Barta's bound for the XY model on a ring of 14

For 14 spins 1/2, H = Σ (SᵢˣSⱼˣ + SᵢʸSⱼʸ) over 14 bonds: 1–2, 1–14, 2–3, 3–4, 4–5, 5–6, 6–7, 7–8, 8–9, 9–10, 10–11, 11–12, 12–13, 13–14. Bound the lowest energy E with total Sᶻ = 0, and the step from E to the lowest energy with Sᶻ = 1.

Bounds are rounded outwards (lower ones down, upper ones up) unless marked “about”, and the stars' minima are rounded down. Errors and the step's range come from the printed bounds.

Rotating the sublattice {1,3,5,7,9,11,13} by π about z (Marshall) makes every exchange element −1/2, so E ≥ min Hψ/ψ for any ψ > 0 on the 3432 configurations with 7 spins down. If a counts antiparallel bonds, ψ = 1 has Hψ/ψ = −0.5a. As a is at most 14 and averages 14×2×7×7/(14×13) = 98/13, −7 ≤ E ≤ −3.769.

Take ψ = tᵃ with t = 1.19. Exchanging an antiparallel bond's spins adds −½t^(the change in a) to the diagonal energy. The worst configuration at each a:
a | configurations | down spins of the worst | Hψ/ψ
14 | 2 | {1,3,5,7,9,11,13} | −½(14t⁻²) ≥ −4.944
12 | 84 | {1,2,4,6,8,10,12} | −½(t² + 2 + 9t⁻²) ≥ −4.886
10 | 630 | {1,2,5,6,8,10,12} | −½(3t² + 2 + 5t⁻²) ≥ −4.890
8 | 1400 | {1,2,5,6,9,10,12} | −½(5t² + 2 + t⁻²) ≥ −4.894
6 | 1050 | {1,2,3,6,7,10,11} | −½(6t²) ≥ −4.249
4 | 252 | {1…5,8,9} | −½(4t²) ≥ −2.833
2 | 14 | {1…7} | −½(2t²) ≥ −1.417
So E ≥ −4.944. Raising t worsens the row a = 8, and lowering it a = 14. Numerically, those values of a hold 25% and 1.6% of the true state's weight.

For comparison, a star of d bonds with Sᶻ = m has its lowest level at −Δ/4 − ½√((d+1)²/4 + (Δ² − 1)m²) if |m| ≤ (d − 1)/2, where Δ = 0 is the zz coupling. Its polarized states, at Δd/4, lie higher. H is the sum of the stars of 2 bonds around {1,3,5,7,9,11,13}, with the minima −½√(1.5² − 1×0.5²), so E ≥ −7×0.708 = −4.956.

The eigenvector certifies −4.49396 ≤ E ≤ −4.49395. Barta's and Rayleigh's bounds, each optimized, with parameters counted after symmetry and errors relative to that upper end:
  tᵃ (1 parameter): −4.913 (9.3%) and −4.343 (3.4%)
  + pairs at distance 2 (2 parameters): −4.856 (8.1%) and −4.445 (1.1%)
  + all pairs (6 parameters): −4.49396 (<0.001%) and −4.49395 (<0.001%)
Rayleigh's best t is about 1.363, and at its unrounded value Barta's bound is about −5.9.

With 6 spins down, such functions give [−4.38129, −4.38128]. So by them alone the step lies between −4.38129 + 4.49395 = 0.11266 and −4.38128 + 4.49396 = 0.11268. That sector's eigenvector certifies [−4.38129, −4.38128], and the two eigenvectors put the difference in [0.11266, 0.11268].